An acceptor in a cubic valence band without spin–orbit coupling under uniaxial strain

The Luttinger parameters are γ₁ = 1, γ₂ = 0.1 and γ₃ = 0.3. With spin-1 matrices J, in effective atomic units, H = 0.7p² − 0.3Σ_a p_a²J_a² − 0.9Σ_(a<b) p_ap_b(J_aJ_b + J_bJ_a) + 0.25J_z² − 1/r. Enclose E, the lowest level with F_z = L_z + J_z ≡ 0 mod 4 and even parity, in the 3D continuum.

Bounds, including intermediate ones, are rounded outwards (lower ones down, upper ones up); even an exact value may get a small safety margin. Gaps and percentages come from the printed numbers.

The bands' inverse masses are 0.8 and 1.4 along [001], and 0.4 and 2.2 along [111]. At p = 0 the states J_z = 1, 0, −1 have energies 0.25, 0 and 0.25, so the lowest edge is E₀ = 0. The kinetic energy is ½p·Gp for a 9×9 matrix G, whose symmetric choice has eigenvalues −0.1 (×3), 0.5 (×2), 1.7 (×3) and 3.2. The momenta commute, so 0.3iε_abc J_c can be added to G_ab for free, which makes them 0.2 (×5), 1.4 (×3) and 3.8.

The kinetic energy is at least 0.0995p², and the sector's lowest Coulomb level has n = 1, so E ≥ −1/(2·0.199·1²) ≥ −2.5126. From above, the trial function e^(−λr) with nℓ, m, spin = 1s, 0, 0 has ⟨H⟩ = 0.5λ² − λ, and λ = 1 gives E ≤ −0.5.

To prove E ≥ ε, show that H − ε has no negative eigenvalue. For a share t of the kinetic energy, write H − ε = [t(p² + λ²)/2 − 1/r] + W. The bracket is diagonal in the Sturmians, which are Coulomb functions with the common exponent λ and ⟨1/r⟩ = 1. Its entries are tλn − 1, with n = radial nodes + ℓ + 1, so only the first few are negative. W is a sum of squares ‖Xψ‖². Projecting each Xψ on a few Sturmians can only lower it, and leaves a finite matrix (Bazley–Fox).

Take t = 0.19, λ = 3.5 and ε = −1.1638, so that W = ½p·(G − 0.19)p + diag(0.25005, 0.00005, 0.25005). Drop the last term, which is positive. Let c₁ to c₁₀ be ψ's coefficients on (nℓ, m, spin) = (1s, 0, 0), (2s, 0, 0), (3s, 0, 0), (3d, 1, −1), (3d, 0, 0), (3d, −1, 1), (4s, 0, 0), (4d, 1, −1), (4d, 0, 0), (4d, −1, 1). The bracket is nonnegative on all others, and on these it gives
  −0.335c₁² + 0.33c₂² + 0.995c₃² + 0.995c₄² + 0.995c₅² + 0.995c₆² + 1.66c₇² + 1.66c₈² + 1.66c₉² + 1.66c₁₀².
Projected on n ≤ 3, the term in p·(G − t)p adds
  1.276(c₁ + (√2/3)c₂ − (√3/3)c₃ + (20√2/27)c₄ − (40√6/243)c₅ + (20√2/27)c₆ − (1/3)c₇ + (20√3/81)c₈ − 0.1646c₉ + (20√3/81)c₁₀)²
  + 1.418(c₂ − (√2/2)c₇ + (10√6/27)c₈ − (20√2/81)c₉ + (10√6/27)c₁₀)²
  + 0.5110(c₄ − 1.081c₅ − (20/73)c₆ + (√6/6)c₈ − 0.4413c₉ − (10√6/219)c₁₀)²
  + 1.317(c₅ − 0.5345c₆ + (√6/6)c₉ − 0.2182c₁₀)²
  + 0.09657(c₆ + (√6/6)c₁₀)²
  + 0.4258(c₈ − 1.081c₉ − (20/73)c₁₀)²
  + 1.097(c₉ − 0.5345c₁₀)²
  + 0.08048(c₁₀)².
The sum has the diagonal 0.941, 2.03, 1.42, 2.91, 3.12, 2.91, 2.51, 3.57, 3.78, 3.57. Eliminating c₁₀ down to c₁ gives the pivots 3.57, 3.45, 2.98, 2.02, 2.70, 2.57, 2.14, 1.13, 0.892, 0.0042. With no negative pivots, E ≥ −1.1638.

Now every square is projected on n ≤ N + 1 and ℓ ≤ max ℓ + 1. The upper bound is Rayleigh–Ritz's on n ≤ N, with its own λ, and both are checked in interval arithmetic.
N | max ℓ | functions | λ | t | lower | upper | gap/binding | seconds, given λ
1 | 0 | 1 | 3.5 | 0.19 | −1.18 | −0.50 | 0.91 | 0.04
2 | 1 | 2 | 3 | 0.19 | −1.12 | −0.50 | 0.83 | 0.04
3 | 2 | 6 | 2.9 | 0.19 | −0.85 | −0.686 | 0.22 | 0.04
5 | 4 | 21 | 2.9 | 0.18 | −0.779 | −0.731 | 0.064 | 0.04
7 | 5 | 43 | 2.9 | 0.18 | −0.763 | −0.737 | 0.035 | 0.06
10 | 6 | 112 | 4 | 0.094 | −0.7528 | −0.7453 | 0.010 | 0.07
14 | 7 | 192 | 4 | 0.093 | −0.7504 | −0.7462 | 0.0056 | 0.1
20 | 8 | 468 | 6 | 0.041 | −0.74861 | −0.74770 | 0.0012 | 0.6
24 | 9 | 600 | 6 | 0.041 | −0.74845 | −0.74772 | 9.8e-4 | 1
The binding energy obeys 0.74772 ≤ −E ≤ 0.74845, and relative gaps use its lower end. The earlier lower bounds fall short of the best upper one by 236% (G's least eigenvalue) and 56% (the worked projection).

Keeping only the lowest angular momenta, at N = 14 and the same λ, with t searched afresh:
max ℓ | its weight in ψ at N = 24 (uncertified) | lower | upper
0 | 0.8604 | −1.13 | −0.49
2 | 0.1213 | −0.804 | −0.700
4 | 0.0161 | −0.7573 | −0.7389

The best Ritz function's moments (uncertified), with the first trial's in brackets, are ⟨1/r⟩ ≈ 1.56 (1.00), ⟨r⟩ ≈ 1.03 (1.50), ⟨p²⟩ ≈ 3.33 (1.00) and ⟨J_z²⟩ ≈ 0.125 (0).

Other levels, bounded the same way:
sector | level | lower | upper | level − E ≥ | ≤
F_z ≡ 1 mod 4, even | 1 | −0.5588 | −0.5573 | 0.1889 | 0.1912
F_z ≡ 1 mod 4, odd | 1 | −0.19808 | −0.19795 | 0.54964 | 0.55050
F_z ≡ 0 mod 4, odd | 1 | −0.20029 | −0.19931 | 0.54743 | 0.54914

Varying the coefficient of J_z²:
coefficient of J_z² | binding at least | at most
0 | 0.7831 | 0.7842
0.125 | 0.76435 | 0.76534
0.25 | 0.74772 | 0.74845
0.5 | 0.71968 | 0.72051
1 | 0.67882 | 0.67951